Ground state of a quantum tree with three Dirichlet ends

The wires are AB, BE, EH, IK of length 1; CD, HJ, IL, CO of length 2; BC, DF, EG, HI, DO, IO of length 4. On each, the Hamiltonian is −d²/dx². At an end marked O, ψ = 0. At the vertices A to L, ψ is continuous and its outgoing slopes add up to zero. Bound the lowest level λ₁.

Bounds are rounded outwards (lower ones down, upper ones up), and the tabulated energies are rounded up. Gaps come from the printed bounds.

The total length is 36, and cutting AB, DF, EG, HJ, IK or IL would isolate a part from O, so rearrangement onto an interval with one free end gives λ₁ ≥ π²/5184 ≥ 0.00190.

The torsion function w solves −w″ = 1. Its vertex values, named after the vertices, obey Σ(own − neighbour's)/ℓ = Σℓ/2, summed over a vertex's wires, of lengths ℓ:

2A − 2B = 1
−4A + 9B − C − 4E = 12
−B + 5C − 2D = 16
−2C + 4D − F = 20
−4B + 9E − G − 4H = 12
−D + F = 8
−E + G = 8
−4E + 7H − I − 2J = 14
−H + 8I − 4K − 2L = 22
−H + J = 2
−2I + 2K = 1
−I + L = 2

So (A, B, C, D, E, F, G, H, I, J, K, L) = (3719, 3688, 1592, 1640, 3995, 2136, 4491, 3992, 2864, 4116, 2895, 2988)/62.

wire | ℓ | w, with x from the first end | maximum | ∫w | ∫w²
AB | 1 | 3719/62 − x²/2 | 59.98 at A | 59.8 | 3578.1
BC | 4 | 1844/31 − 200x/31 − x²/2 | 1844/31 at B | 175.7 | 8096.1
BE | 1 | 1844/31 + 169x/31 − x²/2 | 64.44 at E | 62.0 | 3851.4
CD | 2 | 796/31 + 43x/31 − x²/2 | 26.64 at x = 43/31 | 52.8 | 1393.8
DF | 4 | 820/31 + 4x − x²/2 | 1068/31 at F | 127.1 | 4063.9
EG | 4 | 3995/62 + 4x − x²/2 | 72.44 at G | 279.1 | 19493.5
EH | 1 | 3995/62 + 14x/31 − x²/2 | 64.54 at x = 14/31 | 64.5 | 4159.6
HI | 4 | 1996/31 − 79x/31 − x²/2 | 1996/31 at H | 226.5 | 12936.7
HJ | 2 | 1996/31 + 2x − x²/2 | 2058/31 at J | 131.4 | 8639.1
IK | 1 | 1432/31 + x − x²/2 | 46.69 at K | 46.5 | 2164.8
IL | 2 | 1432/31 + 2x − x²/2 | 1494/31 at L | 95.1 | 4518.3
CO | 2 | 796/31 − 367x/31 − x²/2 | 796/31 at C | 26.3 | 456.9
DO | 4 | 820/31 − 143x/31 − x²/2 | 820/31 at D | 58.2 | 1082.5
IO | 4 | 1432/31 − 296x/31 − x²/2 | 1432/31 at I | 97.7 | 3100.0

For a positive function, the least value of −w″/w is a lower bound (Barta), so λ₁ ≥ 1/max w ≥ 0.01380. As a trial state, w gives λ₁ ≤ ∫w/∫w² ≈ 1503/77535, at most 0.01939.

A bound on λ₂ comes from the trace of the Green function. Between vertices it is the inverse R of the conductance matrix, and 31R has the lower triangle

A: 141
B: 110 110
C: 30 30 42
D: 20 20 28 60
E: 99 99 27 18 117
F: 20 20 28 60 18 184
G: 99 99 27 18 117 18 241
H: 88 88 24 16 104 16 104 120
I: 44 44 12 8 52 8 52 60 92
J: 88 88 24 16 104 16 104 120 60 182
K: 44 44 12 8 52 8 52 60 92 60 123
L: 44 44 12 8 52 8 52 60 92 60 92 154

Setting ψ = 0 at all vertices lowers no level, and reduces Σ1/λₙ by T = Σℓ(Rᵤᵤ + Rᵤᵥ + Rᵥᵥ)/3 = (361 + 728 + 326 + 260 + 1216 + 1900 + 341 + 1088 + 844 + 307 + 676 + 84 + 240 + 368)/93 = 2913/31. It leaves the lowest levels π²/16 and π²/16. So 1/λ₁ ≤ T + 16/π², or λ₁ ≥ 0.01046, and 1/λ₂ ≤ T + 32/π² − 1/0.01939, or λ₂ ≥ 0.0219.

With more digits, the energy of w is 1502.84/77534.8 ≈ 0.019383, and its variance is 36/77534.8 − 0.019383² ≈ 8.86×10⁻⁵. Temple's bound is 0.019383 − 8.86×10⁻⁵/(0.0219 − 0.019383), which leaves nothing. Each further step solves −v″ = w and replaces w by v. The table gives its energy and variance, and Temple's bound both with λ₂ ≥ 0.0219 and with λ₂ ≥ 0.0598, which an exact count of levels proves.

step | upper | variance | lower, with 0.0219 | with 0.0598 | smaller gap/upper | time so far
1 | 0.01939 | 8.86×10⁻⁵ | no bound | 0.01719 | 11% | <1 ms
2 | 0.0185793 | 3.04×10⁻⁶ | 0.017663 | 0.018505 | 0.40% | 3 ms
3 | 0.0185193 | 2.52×10⁻⁷ | 0.0184447 | 0.0185131 | 0.033% | 5 ms
4 | 0.01851394 | 2.26×10⁻⁸ | 0.01850726 | 0.01851339 | 0.0030% | 8 ms